The one-dimensional soft-Coulomb model of [Li–H–H–He]³⁺

Four electrons on a continuous line repel by w(r) = 1/√(r² + 1), in atomic units. Fixed nuclei of charges 3, 1, 1 and 2 at x = −4.25, −1.25, 1.75 and 4.25 attract each with v(x) = −3/√((x + 4.25)² + 1) − 1/√((x + 1.25)² + 1) − 1/√((x − 1.75)² + 1) − 2/√((x − 4.25)² + 1). E is the lowest triplet. Nuclear repulsion is not included.

Bounds, including those on v and orbital energies, are rounded outwards (lower ones down, upper ones up). Gaps come from the printed numbers.

Cutting the line at ±11 with Neumann conditions can only lower E, and v ≥ −0.751 outside. With one, two, three or four electrons out there, their repulsion dropped and the rest bounded as below, the energy is at least −7.657 − 0.751 = −8.408, −5.456 − 2 × 0.751 = −6.958, −3.087 − 3 × 0.751 = −5.340 or −4 × 0.751 = −3.004. So a lower bound for |x| < 11 holds on the whole line, up to −8.408.

At the nuclei, v(−4.25) = −3 − 1/√10 − 1/√37 − 2/√73.25 = −3.714, v(−1.25) = −3/√10 − 1 − 1/√10 − 2/√31.25 = −2.623, v(1.75) = −3/√37 − 1/√10 − 1 − 2/√7.25 = −2.552 and v(4.25) = −3/√73.25 − 1/√31.25 − 1/√7.25 − 2 = −2.901. Inside the cuts, orbitals 1 to 7 have energies of at least −3.087, −2.509, −2.388, −2.142, −1.908, −1.589, −1.343. Dropping w gives E ≥ −2 × 3.087 − 2.509 − 2.388 = −11.071.

A preliminary trial state gives E ≤ −9.13. Bazley's inequality w ≥ P[P(w + c)⁻¹P]⁻¹P − c holds for any projection P and shift c > 0. If P keeps the orbital products with energy under the cutoff −9.13 + 6c, all others stay at or above −9.13, and a finite matrix gives the bound. Projected singly, the pairs in the orbitals (1,1,2,3), even or odd under exchange, would trade means for harmonic means:
pair | number | ⟨w⟩ | 1/⟨1/(w + 0.02)⟩ − 0.02
(1,1) even | 1 | 0.776 | 0.717
(1,2) odd | 1.5 | 0.150 − 0.001 ≈ 0.149 | 0.138
(1,2) even | 0.5 | 0.150 + 0.001 ≈ 0.151 | 0.139
(1,3) odd | 1.5 | 0.439 − 0.051 ≈ 0.388 | 0.315
(1,3) even | 0.5 | 0.439 + 0.051 ≈ 0.490 | 0.354
(2,3) odd | 1 | 0.263 − 0.052 ≈ 0.211 | 0.185
First order is about −11.071 + 0.776 + 1.5 × 0.149 + 0.5 × 0.151 + 1.5 × 0.388 + 0.5 × 0.490 + 0.211 ≈ −8.958. The cutoff −9.01 keeps 87 triplets and gives −9.164. The best trial state's main configurations in the first eight orbitals have these uncertified weights.
orbitals | energy | in that matrix's lowest state | in the best trial state
(1,1,2,3) | −2 × 3.087 − 2.509 − 2.388 = −11.071 | 0.5929 | 0.5890
(1,1,2,4) | −2 × 3.087 − 2.509 − 2.142 = −10.825 | 0.3764 | 0.3749
(1,2,3,5) | −3.087 − 2.509 − 2.388 − 1.908 = −9.892 | 0.0053 | 0.0061
(1,1,4,5) | −2 × 3.087 − 2.142 − 1.908 = −10.224 | 0.0035 | 0.0036
(1,1,4,6) | −2 × 3.087 − 2.142 − 1.589 = −9.905 | 0.0032 | 0.0035
(1,1,3,5) | −2 × 3.087 − 2.388 − 1.908 = −10.470 | 0.0030 | 0.0030
(1,1,2,7) | −2 × 3.087 − 2.509 − 1.343 = −10.026 | 0.0023 | 0.0024
all others | – | 0.0134 | 0.0175

Rayleigh–Ritz with walls at ±11 gives upper bounds, and gaps are relative to w's effect, 1.93.
c | cutoff | Neumann states | lower | upper | gap | time
0.02 | −9.01 | 87 | −9.164 | −9.137 | 1.4% | 90 ms
0.15 | −8.23 | 251 | −9.152 | −9.141 | 0.57% | 0.13 s
0.3 | −7.33 | 655 | −9.1469 | −9.1426 | 0.22% | 0.40 s
So −9.1469 ≤ E ≤ −9.1426. The trial state has ⟨Σw⟩ ≈ 1.79 and largest natural occupations 1.990, 0.998, 0.997, 0.009, with 1.907, 0.584, 0.594 and 0.915 electrons nearest to x = −4.25, −1.25, 1.75 and 4.25.

Moving the four nuclei gives:
spacings | nuclear repulsion | that plus E
2, 2, 1.5 | 5.2486 | [−5.2340, −5.2295]
2.5, 2.5, 2 | 4.2507 | [−5.4740, −5.4698]
3, 3, 2.5 | 3.55971 | [−5.5872, −5.5828]
3.5, 3.5, 3 | 3.0567 | [−5.6499, −5.6416]
4.5, 4.5, 4 | 2.3779 | [−5.7160, −5.7065]
The total falls at each step outwards.